Five impenetrable particles of unequal masses

Point particles of masses 1, 1, 3, 4 and 6 keep that order in a hard box of length 1. H = −Σ(1/mᵢ)∂ᵢ², and ψ vanishes at every contact, so this is a billiard in a 5-simplex. Bound its ground energy E, in units of π².

Bounds are rounded outwards (lower ones down, upper ones up). Percentages come from the printed bounds.

Equal masses m are free fermions with E = 55/m, and adding mass lowers E, so 55/6 ≤ E ≤ 55.

Let s₀, …, s₅ be the gaps. Their product φ is positive, and its local energy Hφ/φ, whose minimum is a lower bound (Barta), is 2/(s₀s₁) + 2/(s₁s₂) + 2/(3s₂s₃) + 1/(2s₃s₄) + 1/(3s₄s₅). Apply AM–GM with the weights (8, 6, 4, 4, 4)/26. The resulting monomial is least at s = (8, 14, 10, 8, 8, 4)/52, so π²E ≥ 8×26³/(4⁴·6⁶·8³²·10¹⁰·12⁴·14¹⁴·16⁴·24⁴)^(1/26), or E ≥ 16.01.

Dropping the kinetic energy of every (k + 1)-th particle turns it into a wall that may stand anywhere. A block between walls costs e/length², and by Hölder the blocks together cost at least (Σ∛e)³. Unequal blocks are triangles and tetrahedra, certified by finite elements. Their e and all cube roots are rounded down.

k | frozen particles | blocks' masses and e | cost
1 | 1, 3, 5 | (1) 1; (4) 1/4 | (1 + 0.629)³ ≥ 4.322
1 | 2, 4 | (1) 1; (3) 1/3; (6) 1/6 | (1 + 0.693 + 0.550)³ ≥ 11.28
2 | 1, 4 | (1, 3) 3.111; (6) 1/6 | (1.459 + 0.550)³ ≥ 8.108
2 | 2, 5 | (1) 1; (3, 4) 1.450 | (1 + 1.131)³ ≥ 9.677
2 | 3 | (1, 1) 5; (4, 6) 1.031 | (1.709 + 1.010)³ ≥ 20.10
3 | 1, 5 | (1, 3, 4) 6.752 | (1.890)³ ≥ 6.751
3 | 2 | (1) 1; (3, 4, 6) 3.419 | (1 + 1.506)³ ≥ 15.73
3 | 3 | (1, 1) 5; (4, 6) 1.031 | (1.709 + 1.010)³ ≥ 20.10
3 | 4 | (1, 1, 3) 10.12; (6) 1/6 | (2.163 + 0.550)³ ≥ 19.96

Each particle moves in k of its k + 1 rows, so E ≥ 4.322 + 11.28 ≥ 15.60, E ≥ (8.108 + 9.677 + 20.10)/2 ≥ 18.94 and E ≥ (6.751 + 15.73 + 20.10 + 19.96)/3 ≥ 20.84. From above, try Πsᵃ, with a power a for each gap.

gap | adjacent Σ1/m | a | Σ(1/m)/(2a − 1) | mean s
s₀ | 1 | 3/2 | 1/2 | 4/23.5 = 0.170
s₁ | 1 + 1 = 2 | 2 | 2/3 | 5/23.5 = 0.213
s₂ | 1 + 1/3 = 4/3 | 7/4 | 8/15 | 4.5/23.5 = 0.191
s₃ | 1/3 + 1/4 = 7/12 | 5/4 | 7/18 | 3.5/23.5 = 0.149
s₄ | 1/4 + 1/6 = 5/12 | 5/4 | 5/18 | 3.5/23.5 = 0.149
s₅ | 1/6 | 1 | 1/6 | 3/23.5 = 0.128

With Σ(2a + 1) = 23.5 and the fourth column's sum, Dirichlet's integral gives π²E ≤ 22.5×21.5×(38/15)/4. A polynomial factor improves on it:

degree | terms | E ≤ | excess over 20.84 | time
0 | 1 | 31.05 | 49% | 5 ms
1 | 6 | 29.89 | 43% | 5 ms
2 | 21 | 28.31 | 36% | 6 ms
3 | 56 | 27.42 | 32% | 9 ms

So 20.84 ≤ E ≤ 27.42, where the lower bound is that of k = 3. The last trial state has the mean gaps (0.180, 0.229, 0.201, 0.151, 0.135, 0.104).